Weighted Anderson clusters for a spin-½ Heisenberg strip with four sites and one triangle per cell

Each cell n ∈ ℤ has spins aₙ, bₙ, cₙ and dₙ of length ½ (ħ = 1), and

H = Σₙ [aₙ·bₙ + bₙ·cₙ + aₙ·cₙ + bₙ·dₙ + dₙ·bₙ₊₁].

Bound the ground-state energy per cell, e, by sharing each coupling among its copies in a finite cluster, equally and then optimally.

Gaps come from the printed, rounded bounds.

If the translates of K add up to H, then e is at least K's lowest level. All bounds are verified and rounded outwards. On the consecutive sites d₁, a₂, b₂, c₂, d₂ (written d₁…d₂), equal shares give

K = a₂·b₂ + b₂·c₂ + a₂·c₂ + b₂·d₂ + d₁·b₂.

The sectors of K begin at −1.75 for total spin ½ (5 multiplets), −1.25 for 3/2 (4) and 1.25 for 5/2 (1). So e ≥ −1.75.

On b₁…b₃, equal shares give

K = (1/2) (a₂·b₂ + a₃·b₃ + b₁·c₁ + b₂·c₂ + b₁·d₁ + b₂·d₂ + d₁·b₂ + d₂·b₃) + a₂·c₂.

The sectors of K begin at −2.1681 for total spin ½ (42 multiplets), −1.726 for 3/2 (48), −0.950 for 5/2 (27), −0.045 for 7/2 (8) and 1.25 for 9/2 (1). So e ≥ −2.169.

The lowest multiplet has ⟨a₂·b₂⟩ = 0.00 and ⟨a₃·b₃⟩ = −0.61; ⟨b₁·c₁⟩ = −0.61 and ⟨b₂·c₂⟩ = 0.00; ⟨b₁·d₁⟩ = −0.35 and ⟨b₂·d₂⟩ = −0.46; ⟨d₁·b₂⟩ = −0.46 and ⟨d₂·b₃⟩ = −0.35. To first order, moving part of a positive coupling to a copy with a higher mean raises the level, though the joint optimum need not follow this for every copy. Optimizing and rounding gives

K = a₂·b₂ + b₂·c₂ + a₂·c₂ + (1/3) b₁·d₁ + (2/3) b₂·d₂ + (2/3) d₁·b₂ + (1/3) d₂·b₃.

The sectors of K begin at −1.6843 for total spin ½, −1.6843 for 3/2, −1.325 for 5/2, −0.865 for 7/2 and 1.25 for 9/2. So e ≥ −1.685. These shares leave c₁ and a₃ out altogether.

Matrix-product states of bond dimension χ give e ≤ −1.294 (χ = 2), −1.605 (χ = 4), −1.632 (χ = 8), −1.635 (χ = 16) and −1.636 (χ = 32 to 48). For 13 of the 33 clusters tried, picked by their results, the table has the lower bound with equal shares, that level's total spin, and the bound with optimized shares. A gap is the distance to −1.636 as a fraction of |e| ≈ 1.636.

cluster | spins | states | equal shares | total spin | gap | optimized | gap | time
d₁…d₂ | 5 | 32 | −1.75 | ½ | 7.0% | −1.75 | 7.0% | 0.01 s
c₁…d₂ | 6 | 64 | −1.75 | degenerate | 7.0% | −1.75 | 7.0% | 0.01 s
a₁…c₂ | 7 | 128 | −1.75 | ½ | 7.0% | −1.75 | 7.0% | 0.01 s
a₁…d₂ | 8 | 256 | −1.75 | 0 | 7.0% | −1.75 | 7.0% | 0.01 s
a₁…a₃ | 9 | 512 | −1.75 | ½ | 7.0% | −1.75 | 7.0% | 0.01 s
b₁…b₃ | 9 | 512 | −2.169 | ½ | 33% | −1.685 | 3.0% | 0.05 s
c₁…c₃ | 9 | 512 | −1.75 | ½ | 7.0% | −1.75 | 7.0% | 0.01 s
d₁…d₃ | 9 | 512 | −1.714 | ½ | 4.8% | −1.685 | 3.0% | 0.03 s
c₁…d₃ | 10 | 1024 | −1.714 | degenerate | 4.8% | −1.685 | 3.0% | 0.07 s
a₁…c₃ | 11 | 2048 | −1.714 | ½ | 4.8% | −1.685 | 3.0% | 0.08 s
a₁…d₃ | 12 | 4096 | −1.705 | 0 | 4.2% | −1.685 | 3.0% | 0.3 s
d₁…d₄ | 13 | 8192 | −1.696 | ½ | 3.7% | −1.663 | 1.7% | 0.2 s
c₁…d₄ | 14 | 16384 | −1.696 | degenerate | 3.7% | −1.663 | 1.7% | 0.8 s

So −1.663 ≤ e ≤ −1.636. The lower bound comes from the row d₁…d₄, whose shares are listed below. Optimized, d₁…d₃ already beats the −1.696 of 13 spins with equal shares. The cluster a₁…a₃, which cuts d₀·b₁ on the left and a₃·b₃, a₃·c₃, d₂·b₃ on the right, leaves an optimized gap of 0.114, which is 2.3 times the 0.049 of b₁…b₃, which cuts a₁·b₁, a₁·c₁, d₀·b₁ on the left and b₃·c₃, a₃·c₃, b₃·d₃ on the right.

On d₁…d₄, the rounded shares below, listed from left to right, prove e ≥ −1.663. At the optimum, some state of the lowest level gives all copies of a term one mean. The means are uncertified.

term | copies' means at equal shares | new shares | common mean at the optimum | trial state
aₙ·bₙ | 0.00, 0.00, 0.00 | 0.31, 0.46, 0.23 | 0.000 | 0.000
bₙ·cₙ | 0.00, 0.00, 0.00 | 0.31, 0.46, 0.23 | 0.000 | 0.000
aₙ·cₙ | −0.75, −0.75, −0.75 | 0.33, 0.34, 0.33 | −0.750 | −0.750
bₙ·dₙ | −0.35, −0.46, −0.61 | 0.35, 0.5, 0.15 | −0.456 | −0.423
dₙ·bₙ₊₁ | −0.61, −0.46, −0.35 | 0.15, 0.5, 0.35 | −0.456 | −0.463

Periodic rings have the uncertified energies per cell −1.7500 for 2 cells (below [−1.663, −1.636]), −1.6843 for 3 (below) and −1.6628 for 4 (inside).

With coupling J on dₙ·bₙ₊₁, the cluster b₁…b₃ has these rounded best shares. The upper bounds use χ ≤ 16.

J | equal-share bound | shares of aₙ·bₙ | bₙ·cₙ | bₙ·dₙ | dₙ·bₙ₊₁ | e ≥ | e ≤
0.25 | −2.008 | 1, 0 | 0, 1 | 0, 1 | 0.25, 0 | −1.5132 | −1.5062
0.5 | −2.034 | 1, 0 | 0, 1 | 0.25, 0.75 | 0.25, 0.25 | −1.5337 | −1.5269
1.5 | −2.428 | 1, 0 | 0, 1 | 0.5, 0.5 | 1.25, 0.25 | −1.975 | −1.951
2 | −2.752 | 1, 0 | 0, 1 | 0.5, 0.5 | 1.75, 0.25 | −2.316 | −2.303